Weighted Anderson clusters for the spin-(½, 3/2, ½) Heisenberg three-leg ladder

Each cell n ∈ ℤ has spins aₙ, bₙ and cₙ of lengths ½, 3/2 and ½ (ħ = 1), and

H = Σₙ [aₙ·aₙ₊₁ + bₙ·bₙ₊₁ + cₙ·cₙ₊₁ + aₙ·bₙ + bₙ·cₙ].

Bound the ground-state energy per cell, e, by sharing each coupling among its copies in a finite cluster, equally and then optimally.

Gaps and percentage ranges come from the printed, rounded bounds, and the ranges are rounded outwards (lower ends down, upper ends up).

If the translates of K add up to H, then e is at least K's lowest level. All bounds are verified and rounded outwards. On the consecutive sites a₁, b₁, c₁, a₂, b₂, c₂ (written a₁…c₂), equal shares give

K = a₁·a₂ + b₁·b₂ + c₁·c₂ + (1/2) (a₁·b₁ + a₂·b₂ + b₁·c₁ + b₂·c₂).

The lowest sectors of K begin at −6.188 for total spin 0 (6 multiplets), −5.483 for 1 (14), −4.177 for 2 (15) and −2.218 for 3 (11). The lowest is a root of 64λ³ + 720λ² + 2300λ + 1827. So e ≥ −6.188.

On b₁…b₃, equal shares give

K = a₂·a₃ + (1/2) (b₁·b₂ + b₂·b₃ + a₂·b₂ + a₃·b₃ + b₁·c₁ + b₂·c₂) + c₁·c₂.

The lowest sectors of K begin at −4.748 for total spin ½ (29 multiplets), −5.5854 for 3/2 (46), −4.504 for 5/2 (45) and −3.040 for 7/2 (32). So e ≥ −5.586.

The lowest multiplet has ⟨a₂·b₂⟩ = −0.84 and ⟨a₃·b₃⟩ = −0.96; ⟨b₁·c₁⟩ = −0.96 and ⟨b₂·c₂⟩ = −0.84. To first order, moving part of a positive coupling to a copy with a higher mean raises the level. Optimizing and rounding gives

K = a₂·a₃ + 0.5 b₁·b₂ + 0.5 b₂·b₃ + c₁·c₂ + 0.75 a₂·b₂ + 0.25 a₃·b₃ + 0.25 b₁·c₁ + 0.75 b₂·c₂.

The lowest sectors of K begin at −4.753 for total spin ½, −5.550 for 3/2, −4.746 for 5/2 and −3.637 for 7/2. So e ≥ −5.550. This cluster's −5.549 in the table below uses the shares before rounding.

Matrix-product states of bond dimension χ give e ≤ −4.847 (χ = 2), −4.983 (χ = 4), −5.101 (χ = 8), −5.136 (χ = 16), −5.147 (χ = 32) and −5.149 (χ = 48). For 8 of the 15 clusters tried, picked by their results, the table has the lower bound with equal shares, that level's total spin, and the bound with optimized shares. A gap is the distance to −5.149 as a fraction of |e| ≈ 5.149.

cluster | spins | states | equal shares | total spin | gap | optimized | gap | time
a₁…c₂ | 6 | 256 | −6.188 | 0 | 20% | −6.188 | 20% | 0.02 s
b₁…b₃ | 7 | 1024 | −5.586 | 3/2 | 8.5% | −5.549 | 7.8% | 0.07 s
c₁…a₄ | 8 | 1024 | −5.921 | 0 | 15% | −5.891 | 14% | 0.1 s
a₁…b₃ | 8 | 2048 | −5.562 | 1 | 8.0% | −5.481 | 6.4% | 0.2 s
b₁…c₃ | 8 | 2048 | −5.562 | 1 | 8.0% | −5.481 | 6.4% | 0.2 s
b₁…a₄ | 9 | 4096 | −5.464 | 3/2 | 6.1% | −5.398 | 4.8% | 0.3 s
b₁…b₄ | 10 | 16384 | −5.521 | 0 | 7.2% | −5.377 | 4.4% | 2 s
c₁…a₅ | 11 | 16384 | −5.438 | 3/2 | 5.6% | −5.363 | 4.2% | 2 s

So −5.363 ≤ e ≤ −5.149. The lower bound comes from the row c₁…a₅, whose shares are listed below. Optimized, b₁…a₄ already beats the −5.438 of eleven spins with equal shares. On a₁…b₃ optimizing gains 0.081. With the rest kept equal, reweighting aₙ·aₙ₊₁ alone recovers under 0.1% of the unrounded gain; bₙ·bₙ₊₁ alone, 0.4%; aₙ·bₙ alone, 77%; bₙ·cₙ alone, 12% (separate gains need not add up).

On c₁…a₅, the rounded shares below, listed from left to right, prove e ≥ −5.363. At the optimum, some state of the lowest level gives all copies of a term one mean. The means are uncertified.

term | copies' means at equal shares | new shares | common mean at the optimum | trial state
aₙ·aₙ₊₁ | −0.37, −0.33, −0.37 | 0.29, 0.47, 0.24 | −0.350 | −0.332
bₙ·bₙ₊₁ | −2.82, −2.82 | 0.5, 0.5 | −2.757 | −2.579
cₙ·cₙ₊₁ | −0.37, −0.33, −0.37 | 0.24, 0.47, 0.29 | −0.350 | −0.332
aₙ·bₙ | −1.05, −0.85, −0.95 | 0.06, 0.73, 0.21 | −0.953 | −0.953
bₙ·cₙ | −0.95, −0.85, −1.05 | 0.21, 0.73, 0.06 | −0.953 | −0.953

The classical energy is −4.25, so fluctuations deepen it by 21.1 to 26.2%. Linear spin-wave theory gives −5.1033, above [−5.363, −5.149].

With coupling J on bₙ·cₙ, the cluster b₁…b₃ has these rounded best shares. The upper bounds use χ ≤ 16.

J | equal-share bound | shares of bₙ·bₙ₊₁ | aₙ·bₙ | bₙ·cₙ | e ≥ | e ≤
0.25 | −5.086 | 0.5, 0.5 | 0.75, 0.25 | 0, 0.25 | −5.070 | −4.526
0.5 | −5.202 | 0.5, 0.5 | 0.75, 0.25 | 0, 0.5 | −5.181 | −4.700
1.5 | −6.074 | 0.5, 0.5 | 0.75, 0.25 | 0.25, 1.25 | −6.033 | −5.640
2 | −6.612 | 0.5, 0.5 | 0.75, 0.25 | 0.5, 1.5 | −6.566 | −6.182